The saturation field of the spin-½ Heisenberg J₁–J₃ chain

Each site n ∈ ℤ has a spin Sₙ of length ½ (ħ = 1), and

H = H₀ − h Sᶻ_total, with H₀ = Σₙ [Sₙ·Sₙ₊₁ − Sₙ·Sₙ₊₃].

Bracket h_sat, the least h at which the polarized state is a ground state.

Bounds are rounded outwards (lower ones down, upper ones up), but values after ≈ are rounded to the nearest.

The polarized state has ⟨H₀⟩ = 1/4 − 1/4 = 0 per site. A magnon (one spin lowered by a step) of momentum k costs h + T(k), with T(k) = cos k − cos 3k.

With u = cos k, h + T = h − 4u³ + 4u. This is h at k = 0 and h at k = π. Over all k, the largest root in h occurs at k ≈ 0.696π. Below it a magnon lowers the energy, so h_sat ≥ h₁ = 8√3/9 ≈ 1.53960.

For each spin let ν = ½ − Sᶻ and β = S⁺. Then, summing the quadratic form over sites, H = const + β†(h + T)β + V, with

V = Σₙ [νₙνₙ₊₁ − νₙνₙ₊₃].

Magnons attract through νₙνₙ₊₃, so h₁ might not suffice.

From above, H is the sum of the translates of

K = (1/3) (S₁·S₂ + S₂·S₃ + S₃·S₄) − S₁·S₄ − h[(1/4) (Sᶻ₁ + Sᶻ₂ + Sᶻ₃ + Sᶻ₄)],

whose polarized state lies below all its states with 1, 2, 3 and 4 magnons beyond h ≈ 2.0821, 1.155, 0.694 and 0.000, so h_sat ≤ 2.083. Adding to K the best terms that cancel between translates gives 1.53961.

So 1.53960 ≤ h_sat ≤ 1.53961, which is within 0.00001 of h₁. The upper bound comes from K with the best terms added, by a separate certificate that is not printed.

With coupling g on Sₙ·Sₙ₊₃, the cluster S₁…S₆ confirms each h₁ as h_sat to 0.00001:

g | h₁ | reached at
−0.25 | (27 + 7√21)/36 ≈ 1.6411 | k ≈ 0.777π
−0.5 | (9 + 5√15)/18 ≈ 1.5758 | k ≈ 0.723π
−1.5 | (−9 + 11√11)/18 ≈ 1.5268 | k ≈ 0.686π
−2 | (−18 + 7√42)/18 ≈ 1.5203 | k ≈ 0.682π
−3 | (−18 + 10√10)/9 ≈ 1.5136 | k ≈ 0.677π